The 1sσ level of BBe⁸⁺ at R = 1.2 bohr

An electron in ℝ³ has H = −½Δ − 5/r_A − 4/r_B in atomic units, with A and B fixed 1.2 apart. In ξ = (r_A+r_B)/1.2 and η = (r_B−r_A)/1.2, 1sσ has axial angular momentum m = 0, no node in ξ and no node in η. We enclose the 1sσ eigenvalue E.

Bounds are rounded outwards (lower ones down, upper ones up). Gaps and percentages come from the printed numbers, unless stated otherwise.

At R = 0 the level is the 1s state of charge 9, at −81/2. At large R, 1sσ becomes A's n = 1 parabolic state with n₁ = 0, n₂ = 0, at −25/2. The multipole series −25/2 − 4/R estimates −15.833, without proof.

With E = −(25/18)p², 2r_Ar_B(H−E) splits into
X = −∂(ξ²−1)∂ + p²(ξ²−1) − 10.8ξ on ξ > 1 and Y = −∂(1−η²)∂ + p²(1−η²) − 1.2η on |η| < 1.
Let α be X's lowest eigenvalue, and β Y's lowest. Both grow with p, and they cancel at the p of 1sσ. So any p and λ with α ≥ λ ≥ −β prove E ≥ −(25/18)p², and the reverse inequalities prove the reverse.

For a lower bound take p = 3.4 and λ = −4.65, and put ν = 10.8/2p = 27/17 and x = 6.8(ξ−1). Expand in Laguerre functions, f = e^(−x/2) Σ cₖLₖ(x). X is the diagonal 13.6(k+1/2) − ν(ν−1) − 10.8, plus D†D with D = x d/dx + x/2 − 10/17. D†D is a sum of squares that link neighbouring k. Dropping the squares that reach k ≥ 2 can only lower X + 4.65. It leaves a diagonal tail ≥ 26.9 and this form, exact in the proof and rounded here:
−0.2843c₀² + 13.32c₁² + (0.5882c₀ + c₁)².
Gaussian elimination, here and below on the exact form, gives the pivots 0.0618 (c₀), 8.71 (c₁). Each negative one counts an eigenvalue under λ, and with no negative pivot, α ≥ −4.65.

On series Σ (2l+1)uₗPₗ(η) of Legendre polynomials, Y − 4.65 has the form Σ [(2l+1)(l²+l−5.85)uₗ² + 1.2(l+1)(uₗ−uₗ₊₁)² + 11.56(l+1)(l+2)(uₗ−uₗ₊₂)²/(2l+3)]. Dropping the squares that reach l ≥ 6 leaves a tail ≥ 36.15 and this symmetric 6×6 band matrix:
l | diagonal | to l+1 | to l+2 | pivot
0 | 3.057 | −1.2 | −7.707 | 3.06
1 | 5.922 | −2.4 | −13.87 | 5.45
2 | 34.27 | −3.6 | −19.82 | 9.44
3 | 91.01 | −4.8 | −25.69 | 23.6
4 | 158.0 | −6 | – | 44.1
5 | 297.3 | – | – | 210
With no negative pivot, β ≥ 4.65 and E ≥ −(25/18)(3.4)² ≥ −16.06.

For an upper bound keep every square, but set the coefficients with k ≥ 2 or l ≥ 6 to zero, which can only raise α and β. At p = 3.37, λ = −4.65 and ν = 540/337, X + 4.65 gives
−0.3752c₀² + 13.10c₁² + (0.6024c₀ + c₁)² + (−0.3976c₁)²,
which is about −0.012 at (c₀, c₁) = (1, 0), so α < −4.65. Y − 4.65 gives Σ [(2l+1)(l²+l−5.85)uₗ² + 1.2(l+1)(uₗ−uₗ₊₁)² + 11.3569(l+1)(l+2)(uₗ−uₗ₊₂)²/(2l+3)], which is about −0.23 at (u₀, u₁, u₂, u₃, u₄, u₅) = (30, 18, 9, 3, 1, 0). So β < 4.65 and E < −15.77.

Keeping N Laguerre and L Legendre terms, and tuning p, gives these bounds on E. The spreads are the distances between the two bounds on α, and on β, at the true p.
N | L | α spread | β spread | lower | upper | gap/(−E) | time
0 | 0 | – | – | −49.3 | none | – | 5 ms
2 | 2 | 0.0003 | 7 | −42.8 | −13.3 | 186% | 7 ms
2 | 4 | 0.0003 | 1 | −19.3 | −15.6 | 23% | 7 ms
2 | 6 | 0.0003 | 0.02 | −15.913 | −15.873 | 0.25% | 6 ms
2 | 8 | 0.0003 | 8×10⁻⁵ | −15.87652 | −15.87575 | 0.0049% | 8 ms
3 | 10 | 2×10⁻⁶ | 1×10⁻⁷ | −15.8758398 | −15.8758348 | 3.1×10⁻⁵% | 7 ms
4 | 10 | 4×10⁻⁸ | 1×10⁻⁷ | −15.87583595 | −15.87583560 | 2.2×10⁻⁶% | 7 ms
The first row, with no squares, solves 2p + 5.4/p − 29.16/p² = 12. With long cuts but one whole group of squares omitted, the bound is −42.1 without p²(1−η²) (165% too low), −16.59 without 1.2(1−η) (4.5% too low) and −16.51 without D†D (4.0% too low). The estimate −15.833 was 0.27% too high.

Uncertified, the eigenfunctions of X and Y for 1sσ have ⟨ξ⟩ = 1.161, ⟨ξ²⟩ = 1.373, ⟨η⟩ = 0.815 and ⟨η²⟩ = 0.707. So ⟨1/r_A⟩ = (5/3)(1.161 + 0.815)/(1.373 − 0.707) = 4.94, ⟨1/r_B⟩ = (5/3)(1.161 − 0.815)/(1.373 − 0.707) = 0.866. Their unrounded values give ⟨−½Δ⟩ = 12.3 and, by the virial theorem, dE/dR = 3.0.

Stretching BBe⁸⁺ in 1sσ, cuts that reach a gap of 0.01% before rounding give:
R | p | N | L | E
0.6 | 1.9 | 3 | 6 | [−19.941, −19.939]
1.2 | 3.4 | 2 | 8 | [−15.877, −15.875]
2 | 5.4 | 2 | 9 | [−14.505, −14.503]
3 | 7.9 | 2 | 11 | [−13.835, −13.834]
5 | 13 | 2 | 14 | [−13.301, −13.300]
10 | 25 | 2 | 19 | [−12.901, −12.899]